The anatomy of a DQG certificate for singlet p-xylylene (C₈H₈), (8e, 8o)

The model geometry, chosen for the singlet, is planar D2h, with these bond lengths in Å: C1–C2, C5–C6 1.35; C2–C3, C2–C8, C4–C5, C5–C7 1.45; C3–C4, C7–C8 1.34; C1–H1, C1–H2, C6–H5, C6–H6 1.08; C3–H3, C4–H4, C7–H7, C8–H8 1.08. Angles: C4–C3–C2 122°, H3–C3–C2 117°, H1–C1–C2 122°. H is the Coulomb Hamiltonian of 8 electrons in the 8 natural orbitals of a ¹Ag CASSCF/6-31G solution, with 24 inner orbitals (8 ag, 4 b₃g, 7 b₁u, 5 b₂u) kept full. This finite model is defined by its integrals in double precision, and its lower bounds say nothing about the continuum.

Orbitals (D2h labels; main atomic weights):
1 (b₃u): π(C–C); C3/C4/C7/C8 2p 59%, C2/C5 2p 32%
2 (b₂g): π(C1–C2, C5–C6); C2/C5 2p 52%, C1/C6 2p 38%
3 (b₁g): π(C3–C4, C7–C8); C3/C4/C7/C8 2p 100%
4 (b₃u): mixed π; C1/C6 2p 55%, C3/C4/C7/C8 2p 31%
5 (b₂g): mixed π; C1/C6 2p 53%, C3/C4/C7/C8 2p 33%
6 (au): π*(C3–C4, C7–C8); C3/C4/C7/C8 2p 100%
7 (b₃u): π*(C1–C2, C5–C6); C2/C5 2p 54%, C1/C6 2p 35%
8 (b₂g): π*(C–C); C3/C4/C7/C8 2p 57%, C2/C5 2p 34%

The determinant Φ with occupations |22220000⟩ lies at −307.4353 hartree. E is H's lowest singlet eigenvalue, in millihartree (mEh) from there, and −E will be called the correlation energy. Which spin and symmetry blocks of the D, Q and G conditions carry the lower bound, and which squares hold its slack?

Energy bounds are rounded outwards (lower ones down, upper ones up). The gaps and percentages that follow come from the printed numbers, except the channels' shares in Φ and Ψ, which are rounded to add up to 100%.

⟨H⟩ is linear in the one- and two-electron density matrices (the moments), so its minimum under conditions that every state obeys is a lower bound, here certified in interval arithmetic. The minimizing moments are called the optimum. With annihilators a, occupations n = a†a and their total N, ⟨B†B⟩ ≥ 0 for any linear combination B of monomials aa (D), a†a† (Q) or a†a (G). For aaa (T1) or a†aa (T2), the three-electron terms cancel in ⟨B†B + BB†⟩ ≥ 0. T2′ is ⟨B†B + CC†⟩ ≥ 0, where C is of type a†aa and B adds single annihilators to it. The moments are spin-invariant, and obey the sum rules ⟨X(N − 8)⟩ = ⟨XS_z⟩ = 0 for X = 1 or a†a. So the 8 electrons form 10 singlet and 18 triplet pairs, as do the 8 holes. The singlet operators are P(p,q) = (a_p↑a_q↓ + a_q↑a_p↓)/√2, P(p,p) = a_p↑a_p↓ and C(p,q) = (a†_p↑a_q↑ + a†_p↓a_q↓)/√2, and the triplets are represented by R(p,q) = a_p↑a_q↑ and M(p,q) = a†_p↑a_q↓. Each condition thus splits into a singlet and a triplet channel, which are matrices with a row for each operator.

Full CI (480 ¹Ag functions) gives a state Ψ with the leading weights |22220000⟩ 0.801, |22202000⟩ 0.048, |21211010⟩ 0.033, |22111100⟩ 0.018, |22020200⟩ 0.013, |12211001⟩ 0.0080 and occupations 1.948, 1.918, 1.906, 1.805, 0.203, 0.094, 0.080, 0.046. Ψ proves E ≤ −122.393 and is numerically exact, so a lower bound's gap to that is its own slack. DQG gives E ≥ −137.91 in 0.2 s, a gap of 15.517 mEh, or 13% of the correlation energy.

The multipliers found write H − L = Σ w B†B, with L the bound and w ≥ 0 in mEh, up to the sum rules and the spin average. So in Φ the squares add up to −L = 137.91 mEh. These are the largest, with the leading terms of each normalized B (all such details are uncertified).
block | terms of B that annihilate Φ | its other terms | w | ⟨B†B⟩ in Φ | product
G triplet B₁u | 0.75 M(2,7) + 0.37 M(1,8) + 0.31 M(4,8) + … | 0.18 M(5,4) − 0.12 M(7,2) − 0.07 M(8,1) − 0.05 M(6,3) + 0.03 M(5,1) + … | 265 | 0.055 | 14.6
G singlet B₁u | 0.40 C(7,8) − 0.39 C(5,7) + 0.36 C(2,4) + … | 0.08 C(6,3) − 0.07 C(5,4) − 0.04 C(7,2) − 0.04 C(8,4) + 0.04 C(5,1) | 752 | 0.016 | 12.0
G triplet B₁u | 0.59 M(3,6) + 0.53 M(1,8) + 0.36 M(1,5) + … | −0.15 M(6,3) + 0.06 M(5,4) − 0.05 M(8,1) − 0.05 M(5,1) + 0.04 M(8,4) + … | 340 | 0.035 | 11.9
G triplet B₃g | 0.65 M(3,8) + 0.63 M(1,6) + 0.26 M(3,5) + … | −0.10 M(5,3) + 0.09 M(6,4) − 0.09 M(6,1) − 0.08 M(8,3) | 331 | 0.034 | 11.3
That is 36% of the sum.

In Ψ they add up to the gap, and the bound would be exact if every B annihilated Ψ. These are the largest there.
block | terms of B that annihilate Φ | its other terms | w | ⟨B†B⟩ in Ψ | product
G singlet B₁u | 0.40 C(7,8) − 0.39 C(5,7) + 0.36 C(2,4) + … | 0.08 C(6,3) − 0.07 C(5,4) − 0.04 C(7,2) − 0.04 C(8,4) + 0.04 C(5,1) | 752 | 0.0013 | 0.978
G triplet B₁u | 0.46 M(5,7) − 0.45 M(7,8) − 0.43 M(2,4) + … | −0.08 M(5,4) − 0.04 M(6,3) − 0.02 M(5,1) + 0.02 M(7,2) + 0.02 M(8,4) | 112 | 0.0088 | 0.986
G singlet B₃g | 0.55 C(3,5) − 0.50 C(4,6) + 0.42 C(1,6) + … | 0.11 C(6,1) + 0.10 C(8,3) + 0.07 C(5,3) − 0.06 C(6,4) | 139 | 0.0069 | 0.959
G triplet B₁u | 0.59 M(3,6) + 0.53 M(1,8) + 0.36 M(1,5) + … | −0.15 M(6,3) + 0.06 M(5,4) − 0.05 M(8,1) − 0.05 M(5,1) + 0.04 M(8,4) + … | 340 | 0.0021 | 0.714
That is 23% of the sum.

Each channel's share of those two sums, over all its squares before rounding, and the bound without it:
channel | rows | in Φ | in Ψ | E ≥ without it | factor on the gap
D singlet | 36 | 17% | 15% | −141.23 | ×1.21
D triplet | 28 | < 1% | 5% | −138.11 | ×1.01
Q singlet | 36 | 15% | 12% | −140.04 | ×1.14
Q triplet | 28 | < 1% | 4% | −138.03 | ×1.01
G singlet | 64 | 33% | 39% | −690 | ×36.6
G triplet | 64 | 35% | 25% | −147.3 | ×1.61

Without the G singlet, the optimum violates G, for example on orbitals 1 [π(C–C)], 2 [π(C1–C2, C5–C6)], 3 [π(C3–C4, C7–C8)], 5 [mixed π], 6 [π*(C3–C4, C7–C8)] and 7 [π*(C1–C2, C5–C6)]. Take B₁ = a†₂↑a₁↑, B₂ = a†₇↑a₅↑ and B₃ = a†₃↓a₆↓.
rounded mean of | Ψ | optimum
B₁†B₁ = n₁↑(1−n₂↑) = n₁↑ − n₁↑n₂↑ | 0.040 | 0.310
B₂†B₂ = n₅↑(1−n₇↑) = n₅↑ − n₅↑n₇↑ | 0.097 | 0.292
B₃†B₃ = (1−n₃↓)n₆↓ = n₆↓ − n₃↓n₆↓ | 0.029 | 0.156
B₁†B₂ = a†₁↑a₂↑a†₇↑a₅↑ = a†₁↑a†₇↑a₅↑a₂↑ | 0.006 | 0.217
B₁†B₃ = a†₁↑a₂↑a†₃↓a₆↓ = a†₁↑a†₃↓a₆↓a₂↑ | −0.002 | −0.186
B₂†B₃ = a†₅↑a₇↑a†₃↓a₆↓ = a†₃↓a†₅↑a₇↑a₆↓ | 0.001 | 0.196
For B = B₁ − B₂ + B₃, the last column gives ⟨B†B⟩ = 0.310 + 0.292 + 0.156 − 2×0.217 − 2×0.186 − 2×0.196 = −0.440, against 0.148 in Ψ.

Without the G triplet, the optimum violates G, for example on orbitals 1 [π(C–C)], 2 [π(C1–C2, C5–C6)] and 4 [mixed π]. Take B₁ = a†₂↑a₁↓, B₂ = a†₂↑a₄↓ and B₃ = a†₁↑a₂↓.
rounded mean of | Ψ | optimum
B₁†B₁ = n₁↓(1−n₂↑) = n₁↓ − n₁↓n₂↑ | 0.0359 | 0.0241
B₂†B₂ = (1−n₂↑)n₄↓ = n₄↓ − n₂↑n₄↓ | 0.0205 | 0.0110
B₃†B₃ = (1−n₁↑)n₂↓ = n₂↓ − n₁↑n₂↓ | 0.0209 | 0.0054
B₁†B₂ = (1 − n₂↑)a†₁↓a₄↓ | −0.0068 | −0.0016
B₁†B₃ = a†₁↓a₂↑a†₁↑a₂↓ = −a†₁↑a†₁↓a₂↓a₂↑ | −0.0052 | −0.0112
B₂†B₃ = a†₄↓a₂↑a†₁↑a₂↓ = −a†₁↑a†₄↓a₂↓a₂↑ | −0.0057 | −0.0077
For B = B₁ + B₂ + 2B₃, the last column gives ⟨B†B⟩ = 0.0241 + 0.0110 + 4×0.0054 − 2×0.0016 − 4×0.0112 − 4×0.0077 = −0.0221, against 0.0828 in Ψ.

Without the D singlet, the optimum violates D, for example on orbitals 4, 5 [mixed π]. Take B₁ = a₄↓a₄↑ and B₂ = a₅↓a₅↑.
rounded mean of | Ψ | optimum
B₁†B₁ = n₄↑n₄↓ | 0.864 | 0.868
B₂†B₂ = n₅↑n₅↓ | 0.061 | 0.082
B₁†B₂ = a†₄↑a†₄↓a₅↓a₅↑ | −0.210 | −0.274
In the last column the cross term's size exceeds the Cauchy–Schwarz limit √(0.868×0.082) = 0.267. For B = B₁ + 3B₂, ⟨B†B⟩ = 0.868 + 9×0.082 − 6×0.274 = −0.038, against 0.153 in Ψ.

Without the Q singlet, the optimum violates Q, for example on orbitals 1 [π(C–C)] and 4, 5 [mixed π]. Take B₁ = a†₅↑a†₅↓, B₂ = a†₄↑a†₄↓ and B₃ = a†₁↑a†₁↓.
rounded mean of | Ψ | optimum
B₁†B₁ = (1−n₅↑)(1−n₅↓) = 1 − n₅↑ − n₅↓ + n₅↑n₅↓ | 0.858 | 0.854
B₂†B₂ = (1−n₄↑)(1−n₄↓) = 1 − n₄↑ − n₄↓ + n₄↑n₄↓ | 0.059 | 0.082
B₃†B₃ = (1−n₁↑)(1−n₁↓) = 1 − n₁↑ − n₁↓ + n₁↑n₁↓ | 0.006 | 0.017
B₁†B₂ = a₅↓a₅↑a†₄↑a†₄↓ = a†₄↑a†₄↓a₅↓a₅↑ | −0.210 | −0.271
B₁†B₃ = a₅↓a₅↑a†₁↑a†₁↓ = a†₁↑a†₁↓a₅↓a₅↑ | −0.027 | −0.038
B₂†B₃ = a₄↓a₄↑a†₁↑a†₁↓ = a†₁↑a†₁↓a₄↓a₄↑ | 0.010 | −0.003
For B = B₁ + 3B₂ + 2B₃, the last column gives ⟨B†B⟩ = 0.854 + 9×0.082 + 4×0.017 − 6×0.271 − 4×0.038 − 12×0.003 = −0.154, against 0.165 in Ψ.

Dropping a single symmetry block of G gives these lower bounds, and factors on the gap.
symmetry | rows | singlet | triplet
Ag | 20 | −156.6 (×2.20) | −140.28 (×1.15)
B₃g | 12 | −140.92 (×1.19) | −139.80 (×1.12)
B₁u | 20 | −557 (×28.0) | −146.2 (×1.53)
B₂u | 12 | −157.0 (×2.23) | −138.20 (×1.02)

Adding three-index channels to DQG, one at a time:
added | rows | E ≥ | gap closed | seconds
T1 doublet | 168 | −127.26 | 69% | 0.3
T1 quartet | 56 | −135.54 | 15% | 0.2
T2′ doublet | 520 | −122.993 | 96% | 1.4
T2′ quartet | 224 | −129.13 | 57% | 0.4
all four | 968 | −122.993 | 96% | 1.8